Bounds from closed walks for the Hubbard model on the simple cubic lattice at n = 1

Spin-½ electrons move on an infinite three-dimensional lattice. The bond vectors, in the lattice basis, are (1,0,0), (0,1,0), (0,0,1). Each site has six bonds.

  H = −Σ_bonds t T_ij + Σ_sites U d_i,

with T_ij = Σ_σ (c†_iσ c_jσ + h.c.), n_i = n_i↑ + n_i↓ and d_i = n_i↑ n_i↓. Here t = 1 and U = 4. There is n = 1 electron per site, and e is the ground-state energy per site. What do closed walks prove about e and ⟨d⟩?

Bounds are rounded outwards (lower ones down, upper ones up). Gaps come from the printed bounds.

The Langer–Mattis bound. The lattice is bipartite, so averaging over particle–hole conjugation makes every ⟨n_iσ⟩ = ½. Then b_iσ = (2n_i,−σ − 1)c_iσ has {b, b†} = 1 and ⟨{c, b†}⟩ = 0, so c and b obey Pauli's principle as two orbitals would. Since d = (c†b + b†c)/4 + n_σ/2, H is quadratic in them apart from U/4 per site, and a level ε of the hopping matrix gives the block [[ε, 0.5], [0.5, 0]] for each spin. Filling the negative levels gives
  e ≥ 1 − avg √(ε² + 1),
where avg is the mean over that matrix's spectrum. The Fermi sea in a staggered magnetic field ±Δ has ⟨d_i⟩ = ¼ − m_i², m_i being its staggered shift of ⟨n_i↑⟩. With |U|m² ≥ 2Δm − Δ²/|U|,
  e ≤ 1 + Δ²/4 − avg √(ε² + Δ²).

The band is ε = −2 cos k₁ − 2 cos k₂ − 2 cos k₃. Let w count the walks of j steps to each site. Then Σw², averaged over the start, is M_2j = avg ε^2j.
  From the origin, by j:
    1: 1 on (−1,0,0), (0,−1,0), (0,0,−1), (0,0,1), (0,1,0), (1,0,0). Σw² = 6.
    2: 6 on (0,0,0); 2 on (−1,−1,0), (−1,0,−1), (−1,0,1), (−1,1,0), (0,−1,−1), (0,−1,1), (0,1,−1), (0,1,1), (1,−1,0), (1,0,−1), (1,0,1), (1,1,0); 1 on (−2,0,0), (0,−2,0), (0,0,−2), (0,0,2), (0,2,0), (2,0,0). Σw² = 90.
    3: 15 on 6 sites; 6 on 8 sites; 3 on 24 sites; 1 on 6 sites. Σw² = 1860.
    4: 90 on (0,0,0); 48 on 12 sites; 28 on 6 sites; 12 on 24 sites; 6 on 12 sites; 4 on 24 sites; 1 on 6 sites. Σw² = 44730.
    5: 310 on 6 sites; 180 on 8 sites; 110 on 24 sites; 45 on 6 sites; 30 on 24 sites; 20 on 24 sites; 10 on 24 sites; 5 on 24 sites; 1 on 6 sites. Σw² = 1172556.
    6: 1860 on (0,0,0); 1200 on 12 sites; 795 on 6 sites; 480 on 24 sites; 300 on 12 sites; 210 on 24 sites; 90 on 8 sites; 66 on 6 sites; 60 on 48 sites; 30 on 24 sites; 20 on 12 sites; 15 on 24 sites; 6 on 24 sites; 1 on 6 sites. Σw² = 32496156.
So M_2 = 6, M_4 = 90, M_6 = 1860, M_8 = 44730, M_10 = 1172556 and M_12 = 32496156.

In x = ε², the square root has negative even derivatives and positive odd ones. So Gauss's quadrature overestimates its mean, and Radau's, with an extra node at x = 0, underestimates it.
  One Gauss node, at M_2: e ≥ 1 − √(6 + 1) ≥ −1.6458.
  One Radau node, at M_4/M_2 = 15 with weight M_2²/M_4 = 0.4, and Δ = 1.5: 1 + 0.5625 − (0.6) × 1.5 − (0.4)√(15 + 2.25) gives e ≤ −0.9988.
More nodes are zeros of the orthogonal polynomials P_(j+1) = εP_j − a_j P_(j−1), with a_j = 6, 9, 85/9, 77/9, 60849/6545, ≈8.9000. Numbers marked ≈ are rounded from exact fractions, which the later steps use. An equation with ≈ has rounded coefficients, and the nodes solve the exact one. Each sum is of weight × square root, and its bound is certified from unrounded values.
  Gauss, to M_6: 9x² − 220x + 510 = 0 at 2.59330 and 21.85114; 0.82310 × 1.89560 + 0.17690 × 4.78029 ≈ 2.40590, so e ≥ −1.4059.
  Radau, to M_8, Δ = 1.31: x² − 33x + 185 = 0 at 7.15923 and 25.84077; 0.41622 × 1.31000 + 0.48633 × 2.97915 + 0.09745 × 5.24946 ≈ 2.50566, so e ≤ −1.0766.
  Gauss, to M_10: x³ − 42.297x² + 412.26x − 526.83 ≈ 0 at 1.50080, 12.33279 and 28.46343; 0.67197 × 1.58139 + 0.26938 × 3.65141 + 0.05865 × 5.42802 ≈ 2.36462, so e ≥ −1.3647.
  Radau, to M_12, Δ = 1.23: x³ − 51.197x² + 705.96x − 2173.3 ≈ 0 at 4.31506, 16.67212 and 30.20984; 0.31532 × 1.23000 + 0.47988 × 2.41412 + 0.16676 × 4.26439 + 0.03804 × 5.63229 ≈ 2.47171, so e ≤ −1.0934.
Walks of 16 steps give −1.3528 ≤ e ≤ −1.0980, and of 24 steps give −1.3473 ≤ e ≤ −1.1000, and of 32 steps give −1.3465 ≤ e ≤ −1.1002, in 0.1 s. By Radau's rule the lower formula is at most −1.3461.

Anderson's bound instead spreads one cell of H − μN over equivalent terms of an operator h on the sites 001 010 011 012 021 111, numbered from 1, and takes its lowest level over all particle numbers. Sites are named by position, so 100 is the site at (1,0,0). The best weights, at μ = 2, round to
  h = −3(T_13 + T_23 + T_34 + T_35 + T_36)/5 + 4 d_3 − 2 n_3.
With 0, 1, 2, … electrons the lowest levels are about 0.00, −2.67, −3.864, −3.864, −3.864, −3.864, −3.864, −3.864, −3.864, −3.864, −3.864, −2.67, 0.00. The proved minimum gives e ≥ −3.8636 + 2 = −1.8636.
Below, U varies, and the best bounds' gap is relative to |upper bound|.
U | Langer–Mattis | cluster | upper bound | gap
1 | −1.7952 | −2.4450 | −1.7371 | 3.3%
2 | −1.6168 | −2.2295 | −1.5009 | 7.7%
4 | −1.3465 | −1.8636 | −1.1002 | 22%
8 | −0.9963 | −1.3467 | −0.6710 | 48%
16 | −0.6360 | −0.7799 | −0.3628 | 75%
The cluster is better in no row. At large U the two formulas tend to −12/|U| and −6/|U|.

Thus, at U = 4, −1.3465 ≤ e ≤ −1.1002. The lower bound comes from walks of 32 steps, by a separate certificate that is not shown. Since e is concave in U with slope ⟨d⟩, the chord to U = 16 gives ⟨d⟩ ≥ (−0.6360 + 1.1002)/12 ≥ 0.038, and that to U = 0 gives ⟨d⟩ ≤ (−1.1002 + 2.0187)/4 ≤ 0.230. The bound −2.0187 at U = 0 is from the same Gauss rule. Uncertified, the lower formula's slope is 0.114.